He⁺ in an anisotropic trap, m = 1: from a local energy fitted at a few configurations to a proof

An electron moves at distance r from a charge 2 fixed at the origin, and at distance ρ from the z axis. A harmonic trap centred on the origin has frequency 2.5 along z and 0.8 across. E is the lowest level with angular momentum 1 about the z axis. In atomic units
  H = −∇²/2 + V, with V = −2/r + 8ρ²/25 + 25z²/8.
A large variational calculation gives E ≈ 1.18102 (computed). The task is to prove a lower bound without a basis set.

The configurations are 0 ≤ ρ ≤ r, and V = −2/r + 25r²/8 − 561ρ²/200. The lowest state is unique and has no nodes beyond those that its symmetry forces, so it is χ times a function of r and ρ, where χ = x + iy. As ∇²χ = 0, ∇²(χf) = χΔf, where Δf = ∇²f + 2∇χ·∇f/χ. Then
  |∇r|² = 1, |∇ρ|² = 1, ∇r·∇ρ = ρ/r, Δr = 4/r, Δρ = 3/ρ.

The local energy of φ = χ exp(−S) is
  W = Hφ/φ = V + ΔS/2 − |∇S|²/2.
For any state ψ of this form, integration by parts gives ⟨ψ|H − W|ψ⟩ = ∫|∇ψ − ψ∇φ/φ|²/2 ≥ 0, so E ≥ inf W (Barta's inequality). Here S must be finite inside the region. It may have cusps, but no kink across a surface, which would add a delta function to W. It is easy to choose the coefficients that maximize the lowest W on a sample of configurations, but that proves nothing, since the optimum tends to push W down wherever it is not sampled. So minimize W numerically to find a counterexample, a simple configuration where W is lower, add it to the sample, and optimize again. The coefficients are rounded one at a time, optimizing the rest again. Rounding can lower W a little. The final bound is a round number just below inf W, and its gap to E comes from the printed numbers. Where W can diverge, the constraint is that its leading coefficient is not negative. Limits are for ε → 0⁺.

Take S = αr + β(r² − ρ²) + γρ²/(3 + ρ) + δr²/(2 + r²), for which
  W = 2(α − 1)/r + β + 25r²/8 − 561ρ²/200 + 5δ/(2 + r²) − 9δr²/(2 + r²)² + 4δr⁴/(2 + r²)³ + 4γ/(3 + ρ) − 7γρ/(2(3 + ρ)²) + γρ²/(3 + ρ)³ − (α + 2βr + 2δr/(2 + r²) − 2δr³/(2 + r²)²)²/2 − (−2βρ + 2γρ/(3 + ρ) − γρ²/(3 + ρ)²)²/2 − ρ(α + 2βr + 2δr/(2 + r²) − 2δr³/(2 + r²)²)(−2βρ + 2γρ/(3 + ρ) − γρ²/(3 + ρ)²)/r.
The last three terms of S were picked by scanning about 60 simple ones, with constants sized from the variational wave function. That scan already optimized S over all configurations, and proved E ≥ 1.134 with
  S = 1.142r + 1.02(r² − ρ²) + 1.6ρ²/(3 + ρ) − 0.7r²/(2 + r²).
Here the coefficients are found again from a sample, and the known optimum's gap to E sets how finely to round, and when to stop.

Begin with a sample of typical configurations, drawn at random from the variational wave function and moved to the nearest points of a coarse grid:
  r = 1.2, ρ = 0.6 (at 30° to the axis): W ≈ 1.824 + 1.667α + β + 0.9568γ + 0.5621δ − (0.7071α + 1.273β + 0.108γ + 0.2868δ)² − (0.7348β − 0.1871γ)²
  r = 0.8, ρ = 0.6 (at 49° to the axis): W ≈ −1.5098 + 2.5α + β + 0.95679γ + 1.1565δ − (0.70711α + 0.49497β + 0.16205γ + 0.32466δ)² − (0.56125β − 0.14291γ)²
  r = 0.6, ρ = 0.6 (perpendicular to the axis): W ≈ −3.2181 + 3.3333α + β + 0.95679γ + 1.5764δ − (0.70711α + 0.21606γ + 0.3047δ)²
  r = 0.7, ρ = 0.6 (at 59° to the axis): W ≈ −2.33569 + 2.85714α + β + 0.95679γ + 1.35896δ − (0.707107α + 0.26264β + 0.185195γ + 0.319333δ)² − (0.437059β − 0.111288γ)²
  r = 0.5, ρ = 0.4 (at 53° to the axis): W ≈ −3.6676 + 4α + β + 1.0594γ + 1.7997δ − (0.70711α + 0.25456β + 0.12527γ + 0.27935δ)² − (0.33941β − 0.093955γ)²
  r = 1, ρ = 0.6 (at 37° to the axis): W ≈ 0.1152 + 2α + β + 0.95679γ + 0.81481δ − (0.70711α + 0.9051β + 0.12964γ + 0.31427δ)² − (0.67882β − 0.17285γ)²
  r = 0.44, ρ = 0.4 (at 65° to the axis): W ≈ −4.3893 + 4.5455α + β + 1.0594γ + 1.9315δ − (0.70711α + 0.10799β + 0.14236γ + 0.25863δ)² − (0.23566β − 0.065236γ)²
  r = 0.4, ρ = 0.2 (at 30° to the axis): W ≈ −4.612 + 5α + β + 1.183γ + 2.016δ − (0.7071α + 0.4243β + 0.04281γ + 0.2425δ)² − (0.2449β − 0.07415γ)²
The last three were added one at a time, because the fits to smaller samples overshot the computed E by too much. This sample's fit is still poor, but 40 draws gave no other configurations.

Round 1. The best coefficients for the sample are about δ = 8.5, γ = 18, β = 2.144 and α = −6.092, and the lowest W in it is then 4.525. That is above the computed E, so W must be lower somewhere else.
A counterexample is r = ε, ρ = 0 (at the origin, along the axis), where
  εW → 2α − 2.
With these coefficients that is −14, so W → −∞. Add it to the sample.

Round 2. The best coefficients for the sample are about δ = −0.36, γ = 7.7, β = 1.164 and α = 1, and the lowest W in it is then 2.966. That is above the computed E, so W must be lower somewhere else.
A counterexample is r = 5, ρ = 5 (perpendicular to the axis), where
  W ≈ 7.6 + 0.4α + β + 0.275γ + 0.00356δ − (0.707α + 0.608γ + 0.0194δ)².
With these coefficients that is −17.7. Add it to the sample.

Round 3. The best coefficients for the sample are about δ = 2.2, γ = 2.999, β = 0.237 and α = 1, and the lowest W in it is then 2.454. That is above the computed E, so W must be lower somewhere else.
A counterexample is r = 2, ρ = 2 (perpendicular to the axis), where
  W ≈ 0.28 + α + β + 0.552γ + 0.1296δ − (0.7071α + 0.4525γ + 0.1571δ)².
With these coefficients that is −2.35. Add it to the sample.

Round 4. The best coefficients for the sample are about δ = −0.56, γ = 1.85, β = 1.103 and α = 1, and the lowest W in it is then 1.209. That is above the computed E, so W must be lower somewhere else.
A counterexample is r = 2, ρ = 1.3 (at 41° to the axis), where
  W ≈ 6.7596 + α + β + 0.70541γ + 0.12963δ − (0.70711α + 1.6334β + 0.2359γ + 0.15713δ)² − (1.3971β − 0.2758γ)².
With these coefficients that is 0.869. Add it to the sample.

Round 5. The best coefficients for the sample are about δ = −0.47, γ = 1.76, β = 1.064 and α = 1.002, and the lowest W in it is then 1.208. That is above the computed E, so W must be lower somewhere else.
A counterexample is r = 1.57, ρ = 1.3 (at 56° to the axis), where
  W ≈ 1.6885 + 1.2739α + β + 0.70541γ + 0.28008δ − (0.70711α + 0.69801β + 0.30051γ + 0.22275δ)² − (1.0308β − 0.20349γ)².
With these coefficients that is 1.076. Add it to the sample.

Round 6. The best coefficients for the sample are about δ = −0.31, γ = 1.608, β = 1 and α = 1, and the lowest W in it is then 1.205. That is above the computed E, so W must be lower somewhere else.
A counterexample is r = 1.4, ρ = 1.4 (perpendicular to the axis), where
  W ≈ −0.80137 + 1.4286α + β + 0.679γ + 0.38519δ − (0.70711α + 0.37839γ + 0.25251δ)².
With these coefficients that is 1.069. Add it to the sample.

Round 7. The best coefficients for the sample are about δ = −0.91, γ = 1.66, β = 1.023 and α = 1.228, and the lowest W in it is then 1.147.
A counterexample is r = 1.7, ρ = 1.7 (perpendicular to the axis), where
  W ≈ −0.25167 + 1.1765α + β + 0.60955γ + 0.22047δ − (0.70711α + 0.41901γ + 0.20108δ)².
With these coefficients that is 1.120. Add it to the sample.

Round 8. The best coefficients for the sample are about δ = −0.68, γ = 1.7, β = 1.042 and α = 1.091, and the lowest W in it is then 1.146.
A counterexample is r = 1.62, ρ = 1.5 (at 68° to the axis), where
  W ≈ 0.65543 + 1.2346α + β + 0.65432γ + 0.25531δ − (0.70711α + 0.32684β + 0.36374γ + 0.21426δ)² − (0.80123β − 0.14838γ)².
With these coefficients that is 1.132. Add it to the sample.

Round 9. The best coefficients for the sample are about δ = −0.5, γ = 1.67, β = 1.047 and α = 1.01, and the lowest W in it is then 1.142.
A counterexample is r = 1.44, ρ = 1.3 (at 65° to the axis), where
  W ≈ 0.35066 + 1.3889α + β + 0.70541γ + 0.35722δ − (0.70711α + 0.37673β + 0.32764γ + 0.24544δ)² − (0.79074β − 0.1561γ)².
With these coefficients that is 1.128. Add it to the sample.

Round 10. The best coefficients for the sample are about δ = −0.66, γ = 1.67, β = 1.034 and α = 1.09, and the lowest W in it is then 1.141.
A counterexample is r = 0.61, ρ = 0.55 (at 64° to the axis), where
  W ≈ −2.9644 + 3.2787α + β + 0.98077γ + 1.5542δ − (0.70711α + 0.16136β + 0.18225γ + 0.30663δ)² − (0.3364β − 0.087419γ)².
With these coefficients that is 1.134. Add it to the sample.

Round 11. The best coefficients for the sample are about δ = −0.7, γ = 1.63, β = 1.025 and α = 1.13, and the lowest W in it is then 1.139.
A counterexample is r = 1.55, ρ = 1.5 (at 75° to the axis), where
  W ≈ −0.09376 + 1.2903α + β + 0.65432γ + 0.2907δ − (0.70711α + 0.13914β + 0.38016γ + 0.22619δ)² − (0.53445β − 0.098973γ)².
With these coefficients that is 1.135. Add it to the sample.

Round 12. The best coefficients for the sample are about δ = −0.6, γ = 1.7, β = 1.044 and α = 1.048, and the lowest W in it is then 1.137.
No configuration is much lower now. With S = 1.048r + 1.044(r² − ρ²) + 1.7ρ²/(3 + ρ) − 0.6r²/(2 + r²), the inequality W ≥ 1.134, with its denominators cleared, was verified rigorously for all configurations by Bernstein subdivision. That proves E ≥ 1.134, which leaves a gap of 0.047 to the computed E. This bound is the same as the one that the scan had already proved. Without rounding, the lowest W in the sample could reach 1.138 (computed). So no coefficients can give more than about that, and the rest of the gap needs more terms.